Casimir bounds for spins 1/2 on a triangulated polyhedron with 10 vertices

All 10 sites have spin s = 1/2. H = Σ J Sᵢ·Sⱼ over 24 bonds:
J = 1 on the path 1–2–…–10, 1–3, 1–4, 2–4, 2–9, 3–5, 3–6, 3–9, 4–8, 4–9, 5–8, 6–8, 6–9, 6–10, 7–10, 8–10
Bound E₀, the lowest of its 1024 energies, by splitting H into solvable pieces.

Bounds are rounded outwards (lower ones down, upper ones up). Gaps, the slack and its shares come from the printed numbers.

If H is a sum of pieces, E₀ is at least the sum of their lowest eigenvalues. S(A) sums the spins on the sites A, so S(A)² = Σ s(s+1) + 2Σ Sᵢ·Sⱼ. Two such spins of sizes a and b, coupled to c (written a ⊗ b → c), have S(A)·S(B) = [c(c+1) − a(a+1) − b(b+1)]/2. Images are under the 4 symmetries generated by (3 4)(6 8) and (1 7)(2 10)(3 6)(4 8).

Minimizing each bond, E₀ ≥ −24×(1/2)×(1/2 + 1) = −18. That would need S₃·S(1,2,4,5,6,9) = −6×0.75 = −4.5, below its minimum −2.

A star is a site with some of its neighbours. A linear program shares the couplings among stars:
  0.5 S₃·S(1,2,4,5,6,9) ≥ −0.5×(1/2)×(3 + 1) = −1; likewise S₄·S(1,2,3,5,8,9), S₆·S(3,5,7,8,9,10) and S₈·S(4,5,6,7,9,10)
  0.5 S₉·S(2,3,4,6,8,10) ≥ −0.5×(1/2)×(3 + 1) = −1
  0.5 S₂·S(1,3,4,9) ≥ −0.5×(1/2)×(2 + 1) = −0.75; likewise S₁₀·S(6,7,8,9)
  0.5 S₅·S(3,4,6,8) ≥ −0.5×(1/2)×(2 + 1) = −0.75
  0.5 S₁·S(2,3,4) ≥ −0.5×(1/2)×(3/2 + 1) = −0.625; likewise S₇·S(6,8,10)
Pairs in several pieces get their full J: 2×0.5 = 1 on 1–2, 1–3, 2–3, 2–9, 3–4, 3–5, 3–6, 3–9 (and pairs equivalent by symmetry). So E₀ ≥ −4×1 − 1 − 2×0.75 − 0.75 − 2×0.625 = −8.5. No weights do better: ⟨Sᵢ·Sⱼ⟩ = −0.5 on 1–2, 2–9, 3–6, 4–8, 7–10, 9–10; −0.375 on 1–3, 1–4, 3–5, 4–5, 5–6, 5–8, 6–7, 7–8; −0.25 on 2–3, 2–4, 3–4, 3–9, 4–9, 6–8, 6–9, 6–10, 8–9, 8–10 obeys all such inequalities at this energy. But it makes S(3,5,6)² = 2.25 + 2×(−2×0.375 − 0.5) = −0.25, below its minimum 0.75.

Adding triangles and tetrahedra:
  0.25 S(1,2,3)² ≥ 0.25×(1/2)×(3/2) = 0.1875; likewise S(1,2,4)², S(6,7,10)² and S(7,8,10)²
  0.25 S(1,3,4)² ≥ 0.25×(1/2)×(3/2) = 0.1875; likewise S(6,7,8)²
  0.25 S(2,3,9)² ≥ 0.25×(1/2)×(3/2) = 0.1875; likewise S(2,4,9)², S(6,9,10)² and S(8,9,10)²
  0.25 S(3,4,9)² ≥ 0.25×(1/2)×(3/2) = 0.1875; likewise S(6,8,9)²
  0.5 S(3,5,6)² ≥ 0.5×(1/2)×(3/2) = 0.375; likewise S(4,5,8)²
Pairs in several pieces get their full J: 2×0.5 = 1 on 1–2, 1–3, 2–3, 2–9, 3–4, 3–9 (and pairs equivalent by symmetry). Subtract the squares' s(s+1) terms, 12×0.75 = 9. So E₀ ≥ 4×0.1875 + 2×0.1875 + 4×0.1875 + 2×0.1875 + 2×0.375 − 9 = −6. Bicliques such as S(3,4)·S(1,2,5,9) gain nothing.

S(A)², S(B)² and S(A)·S(B) commute, so mixed pieces are solvable too, bonded or not:
  0.5 S(1,2,3,4,9)² ≥ 0.5×(1/2)×(3/2) = 0.375; likewise S(6…10)²
  0.5 S(3,5,6)² ≥ 0.5×(1/2)×(3/2) = 0.375; likewise S(4,5,8)²
  −S₉·S(1,7) ≥ −(1/2)×1 = −0.5
Pairs in several pieces get their full J: 1 − 1 = 0 on 1–9 (and pairs equivalent by symmetry). Subtract the squares' s(s+1) terms, 8×0.75 = 6. So E₀ ≥ 2×0.375 + 2×0.375 − 0.5 − 6 = −5.

Any state's mean energy bounds E₀ from above. A collinear state with 2, 3, 6, 8 down frustrates 1–4, 2–3, 3–6, 4–5, 4–9, 6–8, 7–10, 9–10 and gives −16×0.25 + 8×0.25 = −2. In a coupled state Sᵢ acts as gᵢS(A) (projection theorem), with g = 1 at first. Joining A to B adds the energy K times the product S(A)·S(B), where K = Σ J gᵢgⱼ over the bonds between them:
  Align S(3,8) to 1: g = 1/2.
  Align S(4,6) to 1: g = 1/2.
  Align S(7,9) to 1: g = 1/2.
  S₁ with S₂, 1/2 ⊗ 1/2 → 0: product (0 − 0.75 − 0.75)/2 = −0.75, K = 1, energy −0.75.
  S(7,9) with S₁₀, 1 ⊗ 1/2 → 1/2: product (0.75 − 2 − 0.75)/2 = −1, K = 2×1×(1/2) = 1, energy −1; g scales by (2 − 1)/0.75 = 4/3 and −1/3.
  S₅ with S(7,9,10), 1/2 ⊗ 1/2 → 1: product (2 − 0.75 − 0.75)/2 = 0.25, K = 0, energy 0; g scales by 1/2 and 1/2.
  S(3,8) with S(4,6), 1 ⊗ 1 → 1: product (2 − 2 − 2)/2 = −1, K = 4×1×(1/2)×(1/2) = 1, energy −1; g scales by 1/2 and 1/2.
  S(3,4,6,8) with S(5,7,9,10), 1 ⊗ 1 → 0: product (0 − 2 − 2)/2 = −2, K = 4×1×(1/4)×(1/2) + 6×1×(1/4)×(1/3) + 2×1×(−1/6)×(1/4) = 11/12, energy −11/6.
So E₀ ≤ −0.75 − 2×1 − 11/6 = −55/12, with S = 0.

method | certified E₀ | relative gap to −4.8129
24 bonds | ≥ −18.0000 | 274%
+ 326 stars | ≥ −8.5000 | 77%
+ 24 triangles and tetrahedra | ≥ −6.0000 | 25%
+ 76 bicliques | ≥ −6.0000 | 25%
5 pieces as above | ≥ −5.0000 | 3.9%
SDP, ⟨O†O⟩ ≥ 0 for O linear in the spins (18 moments, <0.1 s) | ≥ −7.5001 | 56%
SDP, O quadratic (206 moments, 0.1 s) | ≥ −4.8717 | 1.2%
collinear | ≤ −2.0000 | 58%
coupled | ≤ −4.5833 | 4.8%
diagonalization (blocks ≤ 90, <0.1 s) | −4.8130 to −4.8129 | 0

Uncertified ⟨Sᵢ·Sⱼ⟩, averaged over images, in the ground state (coupled state in brackets): −0.630 (−0.625) on 1–2, −0.138 (−0.083) on 1–3, 0.081 (0.042) on 2–3, −0.313 (−0.250) on 2–9, −0.250 (−0.250) on 3–4, −0.250 (−0.250) on 3–5, −0.241 (−0.250) on 3–6, −0.179 (−0.167) on 3–9. The last split's slack, −4.8129 + 5 = 0.1871, divides among its pieces by how far their means in that state (from unrounded correlations) exceed their minima:
piece | mean | minimum | share with images
−S₉·S(1,7) | −0.408 | −0.5 | 49%
0.5 S(1,2,3,4,9)² | 0.4124 | 0.375 | 40%
0.5 S(3,5,6)² | 0.385 | 0.375 | 11%

Diagonalization finds S = 0 for the ground state. It puts other total spins, led by 1, above −4.2150, so at least 0.5979 higher.